Lowest level of a polyomino of 15 squares with repulsive and attractive walls

· · A · · ·
· · B C D E
F G H I J K
L M N · · ·
· O · · · ·

In the union of these 15 unit squares, a particle has the energy ∫|∇ψ|² + ∮αψ², so that ∂ψ/∂n + αψ = 0 on the boundary. Here α = −2 along the top of FG, the right of A and the top of CDE; and α = 1 on every other wall. Bound the lowest eigenvalue λ, in the continuum, and decide its sign. How does λ respond to a change of one wall?

Bounds are rounded outwards (lower ones down, upper ones up). Gaps come from the printed numbers.

A constant ψ gives λ ≤ (1×16 − 2×6)/15 = 4/15. Along a straight run of squares, the energy per unit probability is at least the lowest level of an interval with the same length and end coefficients.

direction | runs | length | α at the ends | level ≥
along x | A | 1 | −2, 1 | −4.096
along x | BCDE | 4 | 1, 1 | 0.289
along x | FGHIJK | 6 | 1, 1 | 0.157
along x | LMN | 3 | 1, 1 | 0.434
along x | O | 1 | 1, 1 | 1.707
along y | ABHN | 4 | 1, 1 | 0.289
along y | CI, DJ, EK, FL | 2 | −2, 1 | −4.002
along y | GMO | 3 | −2, 1 | −4.001

No square's two runs are cheaper than F's, so slicing gives λ ≥ −3.845.

From above, try a piecewise bilinear ψ with these corner values:

 ·  ·  0  3  ·  ·  ·
 ·  ·  0  5 16 18 11
 0  1  1  1  2  2  1
 0  0  0  0  0  0  0
 0  0  0  0  ·  ·  ·
 ·  0  0  ·  ·  ·  ·

Summed over A to O, ∫|∇ψ|² = (106 + 76 + 802 + 1360 + 1146 + 4 + 6 + 6 + 16 + 24 + 16 + 0 + 0 + 0 + 0)/6 = 1781/3 and ∫ψ² = (196 + 142 + 1672 + 3928 + 2868 + 4 + 12 + 12 + 28 + 48 + 28 + 0 + 0 + 0 + 0)/36 = 4469/18. The integral of ψ² is 1925/3 where α = −2 and 48 where α = 1. So λ ≤ −11550/4469 ≤ −2.584.

Hersch's method gives each shared edge its own number p, and adds p∫ψ² over that edge to the energy on one side and −p∫ψ² on the other, which changes nothing in total. Each square then separates into intervals with these Robin coefficients at their ends (α at walls), and λ is at least the lowest square's level. The table gives each interval's two coefficients and its ground state, with rounded constants and coordinates measured within the square, and adds up the exact levels, each rounded down.

square | x ends: ground state | y ends: ground state | level ≥
A | (1, −2): cosh(2.02x + 0.54) | (−0.09, 1): cos(0.789y + 0.11) | −4.096 + 0.622 = −3.474
B | (1, −2.11): cosh(2.13x + 0.51) | (1.5, 0.09): cos(1.05y − 0.96) | −4.544 + 1.096 = −3.448
C | (2.11, −0.4): sin(0.738x + 0.34) | (1.83, −2): cosh(2.00y + 1.5) | 0.544 − 4.014 = −3.470
D | (0.4, 0.16): cos(0.723x − 0.51) | (1.98, −2): cosh(2.00y + 2.6) | 0.522 − 4.002 = −3.480
E | (−0.16, 1): cos(0.726x + 0.22) | (1.97, −2): cosh(2.00y + 2.4) | 0.526 − 4.003 = −3.477
F | (1, −0.16): cos(0.726x − 0.94) | (2, −2): exp(2y) | 0.526 − 4.000 = −3.474
G | (0.16, 0.42): cos(0.734x − 0.21) | (1.83, −2): cosh(2.00y + 1.5) | 0.539 − 4.014 = −3.475
H | (−0.42, −0.72): cosh(1.14x − 0.39) | (2.09, −1.5): sinh(1.47y + 0.88) | −1.291 − 2.170 = −3.461
I | (0.72, −0.42): sinh(0.0467x + 0.065) | (1, −1.83): cosh(1.86y + 0.60) | −0.003 − 3.449 = −3.452
J | (0.42, 0.16): cos(0.734x − 0.52) | (1, −1.98): cosh(2.00y + 0.55) | 0.539 − 4.017 = −3.478
K | (−0.16, 1): cos(0.726x + 0.22) | (1, −1.97): cosh(1.99y + 0.55) | 0.526 − 3.978 = −3.452
L | (1, −0.09): cos(0.789x − 0.90) | (1, −2): cosh(2.02y + 0.54) | 0.622 − 4.096 = −3.474
M | (0.09, −0.22): cosh(0.396x + 0.23) | (2.25, −1.83): sinh(1.82y + 1.1) | −0.157 − 3.312 = −3.469
N | (0.22, 1): cos(1.00x − 0.22) | (1, −2.09): cosh(2.11y + 0.51) | 1.002 − 4.461 = −3.459
O | (1, 1): cos(1.31x − 0.65) | (1, −2.25): cosh(2.27y + 0.47) | 1.707 − 5.148 = −3.441

Hence λ ≥ −3.480, set by D. Subdividing tightens this. Each row below uses the optimal p on its grid for the lower bound, and Rayleigh–Ritz with piecewise biquadratic functions for the upper one. The best trial state's kinetic energy is 4.23. Graded parts grow as 1:3:5:… from both ends.

parts per side | numbers p | functions | lower | upper | gap/kinetic energy | time
1 | 19 | 83 | −3.475 | −3.396 | 1.9% | 6 ms
2 equal | 98 | 285 | −3.468 | −3.454 | 0.33% | 10 ms
4 graded | 436 | 1049 | −3.4632 | −3.4601 | 0.073% | 30 ms
8 graded | 1832 | 4017 | −3.46189 | −3.46128 | 0.014% | 0.1 s
16 graded | 7504 | 15713 | −3.46154 | −3.46139 | 0.0035% | 0.6 s

The attraction pulls λ below zero, which the bilinear trial state is the first to prove.

With a single wall changed, the same two methods give these enclosures of λ, for seven of the 14 walls.

wall | α | lower | upper
top of CDE | −2 → 0 | −2.957 | −2.954
right of A | −2 → 0 | −3.432 | −3.430
top of FG | −2 → 0 | −3.462 | −3.460
top of A | 1 → 0 | −3.490 | −3.488
left of FL | 1 → 0 | −3.531 | −3.529
right of N | 1 → 0 | −3.462 | −3.461
bottom of N | 1 → 0 | −3.462 | −3.461